An off-centre donor in a parabolic dot

The confinement has ω_x = 2, ω_y = 2 and ω_z = 2. In effective atomic units and without spin, H = ½p² + 2x² + 2y² + 2(z − 3)² − 1/r. Enclose E, the lowest level with L_z = m = 0, in the 3D continuum.

Bounds, including intermediate ones, are rounded outwards (lower ones down, upper ones up). Gaps and percentages come from the printed numbers.

Expanded, H = H₀ − 1/r with H₀ = ½p² + 2ρ² + 2z² − 12z + 18, where ρ² = x² + y². Its transverse frequency is 2. Its spectrum in the sector starts at E₀ = 2 + 0.5·2 = 3.

Dropping the harmonic terms leaves the Coulomb level n = 1, so E ≥ −1/2. Giving 0.24p² to the attraction puts its level n = 1 at −0.5/0.48. Then H₀ − 0.24p² starts at 3·√0.52 ≥ 2.1633. Together, E ≥ 1.1216. From above, the trial function e^(−λr) with nℓ = 1s has ⟨H⟩ = 0.5λ² − λ + 18 + 6/λ², and λ = 2.2 gives E ≤ 19.4597.

To prove E ≥ ε, show that H − ε has no negative eigenvalue. For a share t of the kinetic energy, write H − ε = [t(p² + λ²)/2 − 1/r] + W. The bracket is diagonal in the Sturmians, which are Coulomb functions with the common exponent λ and ⟨1/r⟩ = 1. Its entries are tλn − 1, with n = radial nodes + ℓ + 1, so only the first few are negative. If W ≥ 0, then W ≥ WP(PWP)⁻¹PW for any projector P (Aronszajn), and with P on a few Sturmians that leaves a finite matrix. For one function φ, with w = ⟨s, Wφ⟩ on each Sturmian s, the determinant changes sign, so that one negative eigenvalue is lifted, if ⟨φ, Wφ⟩ + Σw²/(tλn − 1) < 0. Sturmians left out of a table have w = 0.

Take t = 0.25, λ = 2.5 and ε = 1.81. Then H₀ − 0.125p² starts at 3·√0.75 ≥ 2.5980. That is at least ε + tλ²/2 = 2.59125, so W ≥ 0. For the single Sturmian φ with nℓ = 1s,
  Wφ = [1.875/r + 13.065 + 2ρ² + 2z² − 12z]φ.
The table has each operator's element between s and φ at λ = 1. By scaling, w is their sum with the weights 13.065/2.5 = 5.226, 2/2.5³ = 0.128, 2/2.5³ = 0.128 and −12/2.5² = −1.92, plus 1.875 for s = φ.
s (nℓ) | overlap | ρ² | z² | z | w | tλn − 1 | w²/(tλn − 1)
1s | 1 | 2 | 1 | 0 | 7.485 | −0.375 | −149.4
2s | −√2/2 | −3√2 | −3√2/2 | 0 | −4.510 | 0.25 | 81.36
2p | 0 | 0 | 0 | √2 | −2.715 | 0.25 | 29.48
3s | 0 | 2√3 | √3 | 0 | 0.6651 | 0.875 | 0.5056
3p | 0 | 0 | 0 | −√2/2 | 1.358 | 0.875 | 2.108
3d | 0 | −√6 | √6 | 0 | 0 | 0.875 | 0
4s | 0 | −1 | −1/2 | 0 | −0.1920 | 1.5 | 0.025
4d | 0 | 1 | −1 | 0 | 0 | 1.5 | 0
The last column and ⟨φ, Wφ⟩ = 7.485 add up to −28 < 0. That lifts the bracket's only negative entry, so E ≥ 1.81.

Now P takes all Sturmians with n ≤ N. The upper bound is Rayleigh–Ritz's in the same shells, with its own λ, and both are checked in interval arithmetic.
N | functions | λ | t | lower | upper | gap/binding | seconds, given λ
1 | 1 | 2.4 | 0.26 | 1.8 | 20 | 54 | 0.01
2 | 3 | 2.7 | 0.15 | 2.2 | 14 | 35 | 0.01
3 | 6 | 2.6 | 0.114 | 2.43 | 8.7 | 19 | 0.01
5 | 15 | 2.6 | 0.08 | 2.60 | 4.9 | 6.9 | 0.01
7 | 28 | 3 | 0.0584 | 2.648 | 3.42 | 2.3 | 0.02
10 | 55 | 3 | 0.056 | 2.662 | 2.80 | 0.41 | 0.02
14 | 105 | 4 | 0.03522 | 2.66493 | 2.6703 | 0.016 | 0.07
20 | 210 | 5 | 0.02391 | 2.664944 | 2.665034 | 2.7e-4 | 0.3
28 | 406 | 6 | 0.01717 | 2.66501724 | 2.665017613 | 1.1e-6 | 1
36 | 666 | 8 | 0.0099 | 2.66501760834 | 2.66501760846 | 3.6e-10 | 1
The binding energy obeys 0.33498239154 ≤ E₀ − E ≤ 0.33498239166, and relative gaps use its lower end. The earlier lower bounds fall short of the best upper one by 945% (free atom), 461% (shared kinetic energy) and 255% (one-function projection).

Keeping only the lowest angular momenta, at N = 20 and the same λ, with t searched afresh:
max ℓ | its weight in ψ at N = 36 (uncertified) | lower | upper
0 | 0.0564 | 1.5 | 20
1 | 0.1501 | 2.0 | 12.6
2 | 0.1973 | 2.28 | 8.0
3 | 0.1944 | 2.42 | 5.6
4 | 0.1577 | 2.52 | 4.3

The best Ritz function's moments (uncertified), with the first trial's in brackets, are ⟨1/r⟩ ≈ 0.337 (2.20), ⟨ρ²⟩ ≈ 0.498 (0.413), ⟨z²⟩ ≈ 9.08 (0.207) and ⟨z⟩ ≈ 2.97 (0).

Other levels, bounded the same way:
sector | level | lower | upper | level − E ≥ | ≤
m = 1 | 1 | 4.67452 | 4.67454 | 2.00950 | 2.00953
m = 2 | 1 | 6.68321 | 6.68322 | 4.01819 | 4.01821

Varying the offset, which leaves E₀ the same:
offset | binding at least | at most
0.3 | 1.69681 | 1.69695
1.8 | 0.57107 | 0.57111
3 | 0.33498 | 0.33499
3.9 | 0.25696 | 0.25699